The mixture A₅B₃ in a three-dimensional trap, with Coulomb forces

Five bosons A of mass 3 and three bosons B of mass 2 move in ℝ³, each with p²/2m + ½mx² (ħ = ω = 1). A pair at distance r has V = 0.25/r for AA, V = 0.25/r for AB and V = 0.25/r for BB. E is the ground-state energy.

Bounds, including those on the pairs' levels, are rounded outwards (lower ones down, upper ones up). The gap and its percentage come from the printed numbers.

The total mass is 15 + 6 = 21. Post's identity makes H − 3/2 a sum of pair terms ½wp² + ½kr² + V, with k = mm′/21 and w = (m + m′)²/(21mm′). Bazley's projection certifies their levels.
pair | number | k | w | √(wk) | first order | level ≥
AA | 10 | 3/7 | 4/21 | 0.2857 | 0.4286 + 0.3455 | 0.7324
AB | 15 | 2/7 | 25/126 | 0.238095 | 0.3571 + 0.3090 | 0.6267
BB | 3 | 4/21 | 4/21 | 0.19048 | 0.2857 + 0.2821 | 0.5279
So E ≥ 1.5 + 10 × 0.7324 + 15 × 0.6267 + 3 × 0.5279 = 19.8082.

The internal kinetic energy of A₅ and B₃ can be reshared, since any normalized mix of pᵢ − P/N, pⱼ − P′/N′ and two species' relative momentum is conjugate to r, with P and P′ their total momenta. A share s from N bosons of total mass M gives like pairs w = 4s/M, and n unlike pairs √w = Σ√(s(N − 1)²/Mn) + √((M + M′)²/21MM′n). A gives 0.72 (was 5/7) to AA and 0.28 (was 2/7) to AB; B gives 0.73 (was 5/7) to AB and 0.27 (was 2/7) to BB (0.50 s to optimize).
pair | w, rounded down | √(wk) | first order | level ≥
AA | 0.72 × 4/15 ≥ 0.19200 | 0.28685 | 0.4303 + 0.3448 | 0.7337
AB | [√(0.28 × 16/225) + √(0.73 × 2/45) + √(7/450)]² ≥ 0.19887 | 0.2384 | 0.3576 + 0.3088 | 0.6270
BB | 0.27 × 2/3 ≥ 0.18000 | 0.18516 | 0.2777 + 0.2861 | 0.5220
Now E ≥ 1.5 + 10 × 0.7337 + 15 × 0.6270 + 3 × 0.5220 = 19.8080.

From above take exp(−½Σar²), with a = 0.31 for AA, 0.2 for AB and 0.13 for BB. A pair has ⟨r²⟩ = (3/2)R and ⟨1/r⟩ = 2/√(πR), where R is its resistance in a network of conductances a. Modes within A have stiffness 5 × 0.31 + 3 × 0.2 = 2.15 and within B have stiffness 5 × 0.2 + 3 × 0.13 = 1.39. Energies are rounded up.
pair | R | (3/4)a(1/m + 1/m′) | (3/4)kR | ⟨V⟩ | all such pairs
AA | 2/2.15 ≈ 0.93023 | 0.1550 | 0.2991 | 0.2925 | 7.4660
AB | (4/5)/2.15 + (2/3)/1.39 + 1/3.000 ≈ 1.185 | 0.1250 | 0.2540 | 0.2592 | 9.5730
BB | 2/1.39 ≈ 1.439 | 0.0975 | 0.2056 | 0.2352 | 1.6149
With the centre of mass, E ≤ 20.1539.

So 19.8082 ≤ E ≤ 20.1539. The gap 0.3457 is 4.6% of the trial state's Σ|⟨V⟩| = 7.52, and resharing left a wider one, 0.3459, with its rounded shares and levels. Gaussians of the unrounded widths overshoot the reshared levels by totals of 0.1270 for AA, 0.1809 for AB and 0.0379 for BB, leaving 0.0001 for the trial state's extra kinetic energy and rounding.

Scaling every V gives:
V for AB | A's share to AB | Post | reshared | upper
0.05/r | 0.28 | 13.732 | 13.732 | 13.752
1/r | 0.28 | 36.556 | 36.555 | 39.326